The best shape of cluster for the ionic Hubbard model on the square lattice at n = 1

Spin-½ electrons move on an infinite two-dimensional lattice with sites A and B in each cell. Each cell's bonds, with the far end's cell offset in brackets, are A–B, B–A(1,0), B–A(0,1), B–A(1,1). Each site has four bonds.

  H = −Σ_bonds t T_ij + Σ_sites [(U/2) q_i² + ε q_i],

with T_ij = Σ_σ (c†_iσ c_jσ + h.c.) and q_i = n_i − 1. Here t = 1 and U = 4; ε = 2 on A; ε = −2 on B. There is n = 1 electron per site, and e is the ground-state energy per site.

Which of these clusters of five sites gives the highest lower bound on e? Sites are named by position, so B10 is site B of cell (1,0).
  (a) B00 A01 B01 A10 B10
  (b) A01 B01 A10 B10 A11
  (c) A00 B00 A01 B01 A10
  (d) A01 B01 B10 A11 B11
  (e) A00 B00 A01 A10 A11
  (f) B00 B01 B10 A11 B11
  (g) A00 B00 A01 B01 A11
  (h) B00 A01 B01 B10 A11

Bounds are rounded outwards (lower ones down, upper ones up). Gaps come from the printed numbers.

Averaging a ground state over the lattice's symmetries keeps its energy and gives equivalent terms equal means. So if a cluster operator h has the same total coefficient, for each type of term, as one cell of H − μ Σ q_i, then 2e = ⟨h⟩, which is at least the lowest level λ of h over all sectors of particle number and Sᶻ. Each bound has its own best μ, and a cluster's means refer to a mixture of the lowest states of h with the right density. A cell has four bonds, so with the sites numbered as listed, equal weights are:
cluster | bonds | shape | weight of a bond | of a site (A, B)
(a) | 12 14 23 45 | path | 1 | 1/2, 1/3
(b) | 12 25 34 45 | path | 1 | 1/3, 1/2
(c) | 12 23 25 34 | tree | 1 | 1/3, 1/2
(d) | 12 24 34 45 | tree | 1 | 1/2, 1/3
(e) | 12 23 24 25 | star | 1 | 1/4, 1
(f) | 14 24 34 45 | star | 1 | 1, 1/4
(g) | 12 23 25 34 45 | 4-ring, one dangling site | 4/5 | 1/3, 1/2
(h) | 12 15 23 35 45 | 4-ring, one dangling site | 4/5 | 1/2, 1/3

Upper bounds come from trial states. Uncorrelated sites, filled at random so as to minimize just the on-site terms, have energy 0. A Hartree–Fock state with no appreciable local spins and about equal densities on equivalent sites gives e ≤ −1.2678. Separate strips holding 7/8 of the bonds, in matrix-product states of bond dimension 120, give e ≤ −1.2182. A gap is the distance from a lower bound to −1.2678, relative to the energy 1.2678 gained over the uncorrelated sites.

Each bound is at its best μ. N lists the particle numbers in one optimal mixture, with uncertified probabilities.
cluster | equal weights | optimized weights | gap | N | seconds
(a) | −2.2539 | −2.1885 | 73% | 5 (0.62), 6 (0.38) | 0.1
(b) | −2.2539 | −2.1885 | 73% | 4 (0.38), 5 (0.62) | 0.1
(c) | −2.1706 | −1.8957 | 50% | 4 (0.41), 5 (0.54), 6 (0.05) | 0.2
(d) | −2.1706 | −1.8957 | 50% | 4 (0.05), 5 (0.54), 6 (0.41) | 0.2
(e) | −1.6347 | −1.6347 | 29% | 2 (0.03), 4 (0.97) | 0.1
(f) | −1.6347 | −1.6347 | 29% | 6 (0.97), 8 (0.03) | 0.1
(g) | −1.8440 | −1.7338 | 37% | 4 (0.47), 5 (0.53) | 0.2
(h) | −1.8440 | −1.7338 | 37% | 5 (0.53), 6 (0.47) | 0.2

Clusters (e) and (f) tie for best either way. More bonds do not settle it: (g) has 5, against 4 in (e).

The weights of (b), at μ = 0.31, round to
  h = −1.29(T_12 + T_34)/2 − 2.71(T_25 + T_45)/2 + 0.31(q_1² + q_3²)/2 + 1.69 q_5² + 2(q_2² + q_4²)/2 + 0.08(q_1 + q_3)/2 + 1.61 q_5 − 2.31(q_2 + q_4)/2.
With 0, 1, 2, … electrons the lowest levels are about 4.62, 1.23, −1.68, −3.30, −4.377, −4.377, −4.24, −3.76, −3.16, −0.79, 3.38. The proved minimum gives e ≥ −4.3772/2 = −2.1886. A separate certificate, not shown, has less rounded coefficients, and its own minimum over all particle numbers gives −2.1885.

For (e) the weights, at μ = 0.26, round to
  h = −4(T_12 + T_23 + T_24 + T_25)/4 + 2(q_1² + q_3² + q_4² + q_5²)/4 + 2 q_2² + 1.74(q_1 + q_3 + q_4 + q_5)/4 − 2.26 q_2.
The levels are about 4.52, −0.54, −3.268, −3.267, −3.269, −3.251, −2.61, −1.78, −0.97, 1.06, 3.48. The proved minimum gives e ≥ −3.2694/2 = −1.6347.

The gap 0.3669 of (e) splits among the terms of H by the difference of their uncertified means:
term | coefficient per site | mean in the bound | in the best trial state | part of the gap
T_ij | −2 | 0.90756 | 0.72655 | 0.3620
q_i² on A | 1 | 0.40608 | 0.66224 | 0.2562
q_i² on B | 1 | 0.47826 | 0.66224 | 0.1840
q_i on A | 1 | −0.35193 | −0.56964 | −0.2177
q_i on B | −1 | 0.35193 | 0.56964 | −0.2177
These approximate parts add up to 0.3668.

Two shapes can share H, each adding its own λ. Pairing (e) with (f) gives −1.6037, and pairing it with (a), (b), (c), (d), (g) or (h) gains nothing at this precision.

Result: −1.6037 ≤ e ≤ −1.2678, a gap of 26%. The lower bound comes from pairing (e) with (f), by a separate certificate that is not shown.

With U set to zero, the optimized bounds become (a) −3.3764, (b) −3.3764, (c) −3.0551, (d) −3.0551, (e) −2.8285, (f) −2.8285, (g) −3.0225 and (h) −3.0225, so the lead is unchanged.